Bottom of the lowest band, from local energies, in a square lattice with plane group p4gm

A particle in the infinite continuum has H = −∇² + V, where

V = 6 C₁ + 15 C₂
C₁ = sin 2x sin y − sin x sin 2y
C₂ = cos 2x cos 2y

Lengths are in units of a/2π and energies of (2πħ/a)²/2m, for a square of side a. Reciprocal vectors G = (h, j) have integer entries, and |G|² = h² + j². Bound the least energy E₀, which is measured from V's mean.

Bounds are rounded outwards (lower ones down, upper ones up). Percentages come from the printed numbers.

Term by term V ≥ −(6×2 + 15×1) = −27, and subdividing the cell proves V ≥ v = −16.3. To improve on E₀ ≥ −16.3, write H = (∇ + ∇S)†·(∇ + ∇S) + ε, with S real and periodic. Here ε = V + ∇²S − |∇S|² is the local energy of exp(−S). The first term is nonnegative and annihilates exp(−S), so min ε ≤ E₀ ≤ max ε (Barta).

Build S from C₁ and C₂. Each symmetrized wave C below has −∇²C = tC, so its coefficient in ∇Cᵢ·∇Cⱼ is that in CᵢCⱼ times (tᵢ + tⱼ − t)/2.

wave | t | size at most
C₁ | 5 | 2
C₂ | 8 | 1
C₃ = cos x cos y | 2 | 1
C₄ = cos 2x + cos 2y | 4 | 2
C₅ = cos 3x cos y + cos x cos 3y | 10 | 2
C₆ = cos 4x + cos 4y | 16 | 2
C₇ = sin 4x sin y − sin x sin 4y | 17 | 2
C₈ = cos 3x cos 3y | 18 | 1
C₉ = cos 4x cos 2y + cos 2x cos 4y | 20 | 2
C₁₀ = sin 4x sin 3y − sin 3x sin 4y | 25 | 2
C₁₁ = cos 4x cos 4y | 32 | 1

C₁² = 1/2 − (1/2) C₃ − (1/4) C₄ + (1/2) C₅ − (1/4) C₆ − (1/2) C₈ + (1/4) C₉, so |∇C₁|² = 5/2 − 2 C₃ − (3/4) C₄ + (3/4) C₆ + 2 C₈ − (5/4) C₉
C₁C₂ = −(1/4) C₇ + (1/4) C₁₀, so ∇C₁·∇C₂ = (1/2) C₇ − (3/2) C₁₀
C₂² = 1/4 + (1/4) C₆ + (1/4) C₁₁, so |∇C₂|² = 2 − 2 C₁₁

For S = s₁C₁ + s₂C₂, ε has mean −2.5 s₁² − 2 s₂², and its terms include C₁ times 6 − 5 s₁ and C₂ times 15 − 8 s₂.

The coefficients 1.2 and 1.875 would make ∇²S cancel V. Tuned for a term-by-term estimate, S = 0.12 C₁ + 0.88 C₂ gives
ε = −1.5848 + 5.4 C₁ + 7.96 C₂ + 0.0288 C₃ + 0.0108 C₄ − 0.0108 C₆ − 0.1056 C₇ − 0.0288 C₈ + 0.018 C₉ + 0.3168 C₁₀ + 1.5488 C₁₁.
The waves add up to at most 21.291 in size, so E₀ ≥ −22.88, which is no better than v.

Tuned for the true minimum, S = 0.48 C₁ + C₂ gives
ε = −2.576 + 3.6 C₁ + 7 C₂ + 0.4608 C₃ + 0.1728 C₄ − 0.1728 C₆ − 0.48 C₇ − 0.4608 C₈ + 0.288 C₉ + 1.44 C₁₀ + 2 C₁₁.
Subdivision proves −8.50 ≤ ε ≤ 8.8 everywhere.

Since min ε is concave in S, it can be maximized numerically, and then proved by subdivision. The listed waves join S in order of their terms' sizes in the last ε above. The shortfall is measured from the upper end of −6.828 ≤ E₀ ≤ −6.827, which Ritz's method and a Schur complement give in 476 fully symmetric functions (the ground state is positive, so it has that symmetry).

waves in S | rounded coefficients of C₁, C₂ | E₀ ≥ | relative shortfall | time
C₁ and C₂ | 0.48, 1.0 | −8.50 | 25% | 32 ms
+ C₁₀, C₁₁ | 0.56, 1.2 | −7.85 | 15% | 39 ms
+ C₃, C₇, C₉ | 0.62, 1.2 | −7.70 | 13% | 84 ms
+ C₄, C₅, C₆, C₈ | 0.60, 1.3 | −7.30 | 6.9% | 0.2 s
+ 11 more from the previous row's ε | 0.69, 1.4 | −6.99 | 2.4% | 1.6 s

The dual of the first row minimizes the energy over densities subject only to the uncertainty relation ⟨−∇²⟩ ≥ (25/4) ⟨C₁⟩²/⟨5/2 − 2 C₃ − (3/4) C₄ + (3/4) C₆ + 2 C₈ − (5/4) C₉⟩ and those for other mixtures of C₁ and C₂. These means are uncertified:

mean of | relaxed density | ground state
C₁ | −0.49 | −0.47
C₂ | −0.55 | −0.49
−∇² | 2.8 | 3.4

Second-order perturbation theory gives −6²×(1/2)/5 − 15²×(1/4)/8 ≈ −10.63, which is provably too low, by about 56% of |E₀|.